Weighted cluster bounds for the Hubbard model of poly(thieno[3,2-b]thiophene-2,5-diyl ethynylene)

An infinite chain of C8H2S2 units is modelled by one π orbital on each of the sites A, B, D, E, G, L, M, O (carbon); C, F (sulfur). Each cell's bonds, with the far end's cell offset in brackets, are of seven types:
  α: M–O, with t = 3
  β: A–B, G–L, with t = 2.6
  γ: D–E, with t = 2.6
  δ: B–D, E–G, with t = 2.2
  ζ: L–M, O–A(1), with t = 2.2
  θ: A–C, F–L, with t = 1.7
  ι: C–E, D–F, with t = 1.7
Coordination numbers are 3 for A, D, E and L, and 2 for B, C, F, G, M and O.

  H = −Σ_bonds t T_ij + Σ_sites (U/2) q_i²,

with T_ij = Σ_σ (c†_iσ c_jσ + h.c.) and q_i = n_i − Z_i. Here U = 6; Z = 1 on A, B, D, E, G, L, M and O; Z = 2 on C and F. Energies are in eV. There are n = 6/5 electrons per site, or 12 per cell, and e is the ground-state energy per site. How well do clusters of 2 to 7 sites, and stars, bound e from below?

Bounds are rounded outwards (lower ones down, upper ones up), and levels are rounded down unless marked “about”. Unless stated otherwise, gaps and percentages come from the printed numbers.

Single bonds. Sharing each site's terms equally among its bonds writes H − μ Σ q_i, with μ = 5, as a sum of two-site operators h.
  α, 1 per cell (1 = M, 2 = O): h = −3 T_12 + 1.5(q_1² + q_2²) − 2.5(q_1 + q_2). Its lowest level, with two electrons, is 1.5 − 1.5√17 ≥ −4.6847.
  β, 2 per cell (1 = A, 2 = B): h = −2.6 T_12 + q_1² + 1.5 q_2² − (5/3) q_1 − 2.5 q_2. Its lowest level, with two electrons, is −4.1385.
  γ, 1 per cell (1 = D, 2 = E): h = −2.6 T_12 + (q_1² + q_2²) − (5/3)(q_1 + q_2). Its lowest level, with two electrons, is 1 − 0.2√701 ≥ −4.2953.
  δ, 2 per cell (1 = B, 2 = D): h = −2.2 T_12 + 1.5 q_1² + q_2² − 2.5 q_1 − (5/3) q_2. Its lowest level, with two electrons, is −3.3675.
  ζ, 2 per cell (1 = L, 2 = M): h = −2.2 T_12 + q_1² + 1.5 q_2² − (5/3) q_1 − 2.5 q_2. Its lowest level, with two electrons, is −3.3675.
  θ, 2 per cell (1 = A, 2 = C): h = −1.7 T_12 + q_1² + 1.5 q_2² − (5/3) q_1 − 2.5 q_2. Its lowest level, with three electrons, is −0.7141.
  ι, 2 per cell (1 = C, 2 = E): h = −1.7 T_12 + 1.5 q_1² + q_2² − 2.5 q_1 − (5/3) q_2. Its lowest level, with three electrons, is −0.7141.
A cell has ⟨Σ q_i⟩ = 0, so e ≥ [−4.6847 + 2 × (−4.1385) − 4.2953 + 2 × (−3.3675) + 2 × (−3.3675) + 2 × (−0.7141) + 2 × (−0.7141)]/10 ≥ −3.3584.

Stars. Give each site its own terms, with μ = 0.5, and half of each of its bonds. Its neighbours then enter through a single orbital 2, with hopping ½√(Σt²).
  A and L: Σt² = 2.6² + 2.2² + 1.7², so h = −√3.6225 T_12 + 3 q_1² − 0.5 q_1, with lowest level −2.6057 at N = 2.
  B and G: Σt² = 2.6² + 2.2², so h = −√2.9 T_12 + 3 q_1² − 0.5 q_1, with lowest level −2.2359 at N = 2.
  C and F: Σt² = 2 × 1.7², so h = −√1.445 T_12 + 3 q_1² − 0.5 q_1, with lowest level −0.7207 at N = 2.
  D and E: Σt² = 2.6² + 2.2² + 1.7², so h = −√3.6225 T_12 + 3 q_1² − 0.5 q_1, with lowest level −2.6057 at N = 2.
  M and O: Σt² = 3² + 2.2², so h = −√3.46 T_12 + 3 q_1² − 0.5 q_1, with lowest level −2.5255 at N = 2.
So e ≥ [2 × (−2.6057) + 2 × (−2.2359) + 2 × (−0.7207) + 2 × (−2.6057) + 2 × (−2.5255)]/10 = −2.1387.

Upper bounds come from trial states. Uncorrelated sites, filled at random so as to minimize just the on-site terms, have energy 0. A Hartree–Fock state (local spins up to 0.17, hardly any net spin) gives e ≤ −1.5930. Matrix-product states of bond dimension 16, 40 and 100 give e ≤ −1.7798, −1.7878 and −1.7881. A gap is the distance from a lower bound to −1.7881, relative to the energy 1.7881 gained over the uncorrelated sites.

Anderson's clusters. Averaging a ground state over the lattice's symmetries keeps its energy and gives equivalent terms equal means. The equivalent sites are A ~ L, B ~ G, C ~ F, D ~ E and M ~ O. So if a cluster operator h has the same total coefficient, for each type of term, as one cell of H − μ Σ q_i, then 10e = ⟨h⟩, which is at least the lowest level λ of h over all sectors of particle number and Sᶻ. Each bound has its own best μ, and a cluster's means refer to a mixture of the lowest states of h with the right density. Several clusters (I, II, …) may share h, and then their λ add. In equal sharing, each of them counts once for every symmetric copy that it has per cell. The table gives the lower bound on e when each total is shared equally, and when the shares are optimized. Sites are named by position, so B1 is site B of cell 1.
row | sites | shape | bonds | largest sector | equal weights | optimized | gap | seconds
(a) | L0 M0 O0; B0 D0 E0; A0 B0 C0; C0 D0 E0 | path; path; path; path | 1α 1ζ; 1γ 1δ; 1β 1θ; 1γ 1ι | 9 | −2.7145 | −2.4764 | 38% | 0.5
(b) | L0 M0 O0; A0 B0 D0; A0 C0 E0; B0 D0 E0 | path; path; path; path | 1α 1ζ; 1β 1δ; 1θ 1ι; 1γ 1δ | 9 | −2.4572 | −2.3197 | 30% | 0.4
(c) | B0 D0 E0 F0; F0 G0 L0 M0; G0 L0 M0 O0 | star; star; path | 1γ 1δ 1ι; 1β 1ζ 1θ; 1α 1β 1ζ | 36 | −2.2981 | −2.1437 | 20% | 0.5
(d) | F0 G0 L0 M0; B0 D0 E0 F0; L0 M0 O0 A1 | star; star; path | 1β 1ζ 1θ; 1γ 1δ 1ι; 1α 2ζ | 36 | −2.3518 | −2.1397 | 20% | 0.3
(e) | A0 B0 C0 D0 E0; F0 G0 L0 M0 O0; A0 B0 D0 E0 F0 | 5-ring; tree; tree | 1β 1γ 1δ 1θ 1ι; 1α 1β 1ζ 1θ; 1β 1γ 1δ 1ι | 100 | −2.1615 | −2.0374 | 14% | 2
(f) | D0 E0 F0 G0 L0 M0; C0 E0 G0 L0 M0 O0 | 5-ring, one dangling site; path | 1β 1γ 1δ 1ζ 1θ 1ι; 1α 1β 1δ 1ζ 1ι | 400 | −2.0747 | −1.9668 | 10% | 2
(g) | D0 E0 F0 G0 L0 M0 O0; A0 B0 C0 D0 E0 G0 L0 | 5-ring, two dangling sites; 5-ring, two dangling sites | 1α 1β 1γ 1δ 1ζ 1θ 1ι; 2β 1γ 2δ 1θ 1ι | 1225 | −2.0282 | −1.8954 | 6.0% | 6
(h) | D0 E0 F0 G0 L0 M0 O0; B0 D0 E0 F0 G0 L0 M0 | 5-ring, two dangling sites; 5-ring, two dangling sites | 1α 1β 1γ 1δ 1ζ 1θ 1ι; 1β 1γ 2δ 1ζ 1θ 1ι | 1225 | −2.0283 | −1.8992 | 6.2% | 7
Optimized, (f) with 6 sites beats every equal-weight row.

Number the sites as listed, from 1. Row (f) has bonds β 45, γ 12, δ 24, ζ 56, θ 35, ι 13 in I and α 56, β 34, δ 23, ζ 45, ι 12 in II. In its certificate, at μ = 0.88, h is the sum over rows of the coefficient times the average of the operators.
operators | equal share | mean at equal shares (uncertified) | optimized coefficient, rounded
T_ij on β bonds, total −5.2:
  I: T_45 | 1/2 | 1.22 | −4.09
  II: T_34 | 1/2 | 1.25 | −1.11
T_ij on δ bonds, total −4.4:
  I: T_24 | 1/2 | 1.01 | −3.7
  II: T_23 | 1/2 | 1.23 | −0.7
T_ij on ζ bonds, total −4.4:
  I: T_56 | 1/2 | 0.98 | −2.04
  II: T_45 | 1/2 | 0.77 | −2.36
T_ij on ι bonds, total −3.4:
  I: T_13 | 1/2 | 0.70 | −3.21
  II: T_12 | 1/2 | 0.56 | −0.19
q_i² on A and L, total 6:
  I: q_5² | 1/2 | 0.38 | 4.86
  II: q_4² | 1/2 | 0.29 | 1.14
q_i² on B and G, total 6:
  I: q_4² | 1/2 | 0.34 | 4.77
  II: q_3² | 1/2 | 0.34 | 1.23
q_i² on C and F, total 6:
  I: q_3² | 1/2 | 0.30 | 6.22
  II: q_1² | 1/2 | 0.08 | −0.22
q_i² on D and E, total 6:
  I: q_1² | 1/3 | 0.36 | 2.1
  I: q_2² | 1/3 | 0.38 | 3.72
  II: q_2² | 1/3 | 0.27 | 0.18
q_i² on M and O, total 6:
  I: q_6² | 1/3 | 0.18 | −0.16
  II: q_5² | 1/3 | 0.37 | 4.77
  II: q_6² | 1/3 | 0.34 | 1.39
q_i on A and L, total −1.76:
  I: q_5 | 1/2 | 0.02 | −1.38
  II: q_4 | 1/2 | 0.06 | −0.38
q_i on B and G, total −1.76:
  I: q_4 | 1/2 | 0.12 | −1.23
  II: q_3 | 1/2 | 0.06 | −0.53
q_i on C and F, total −1.76:
  I: q_3 | 1/2 | −0.28 | −1.25
  II: q_1 | 1/2 | −0.08 | −0.51
q_i on D and E, total −1.76:
  I: q_1 | 1/3 | 0.04 | −0.96
  I: q_2 | 1/3 | 0.06 | −0.66
  II: q_2 | 1/3 | 0.003 | −0.14
q_i on M and O, total −1.76:
  I: q_6 | 1/3 | 0.04 | 0
  II: q_5 | 1/3 | 0.004 | −1.1
  II: q_6 | 1/3 | 0.01 | −0.66
The terms that leave no choice add −2.6 T_12 − 3.4 T_35 on I; −3 T_56 on II.
With 0, 1, 2, … electrons the lowest levels are about 46.90, 25.56, 11.60, 2.28, −4.90, −9.91, −13.105, −13.105, −13.108, −9.98, −5.54, 1.69, 11.06 on I; 11.66, 3.47, −1.61, −4.12, −5.91, −6.37, −6.570, −6.563, −6.561, −5.65, −4.17, −0.42, 5.90 on II. The proved minima give e ≥ [−13.1084 − 6.5702]/10 ≥ −1.9679. A separate certificate, not shown, has less rounded coefficients, and its own minima over all particle numbers give −1.9668. Equal weights let ⟨T_23⟩ in II exceed ⟨T_24⟩ in I by 0.22, and the optimum brings both to about 1.18.

Reweighting (f) gains 0.1079, or 38% of its gap at equal weights. By the unrounded bounds of separate runs, reweighting only q_i² gives 46% of that gain, only q_i gives 22% and only T_ij gives 10%. Reweighting all but q_i² gives 44%, all but q_i gives 91% and all but T_ij gives 54%.

The gap 0.1787 of (f) splits among the terms of H by the difference of their uncertified means:
term | coefficient per site | mean in the bound | in the best trial state | part of the gap
T_ij on α bonds | −0.3 | 1.5708 | 1.5996 | −0.0086
T_ij on β bonds | −0.52 | 1.2748 | 1.4634 | −0.0981
T_ij on γ bonds | −0.26 | 1.3524 | 1.3787 | −0.0068
T_ij on δ bonds | −0.44 | 1.1804 | 0.8588 | 0.1415
T_ij on ζ bonds | −0.44 | 0.9630 | 0.6846 | 0.1225
T_ij on θ bonds | −0.34 | 0.6887 | 0.6131 | 0.0257
T_ij on ι bonds | −0.34 | 0.7657 | 0.5861 | 0.0611
q_i² on A and L | 0.6 | 0.3518 | 0.3351 | −0.0100
q_i² on B and G | 0.6 | 0.3464 | 0.3259 | −0.0123
q_i² on C and F | 0.6 | 0.2232 | 0.1638 | −0.0356
q_i² on D and E | 0.6 | 0.3498 | 0.3491 | −0.0004
q_i² on M and O | 0.6 | 0.3231 | 0.3226 | −0.0003

Result: −1.8954 ≤ e ≤ −1.7881 eV, a gap of 6.0%. The lower bound comes from row (g), by a separate certificate that is not shown. The best mean-field energy found, −1.5930, is too high by 0.1951 to 0.3024.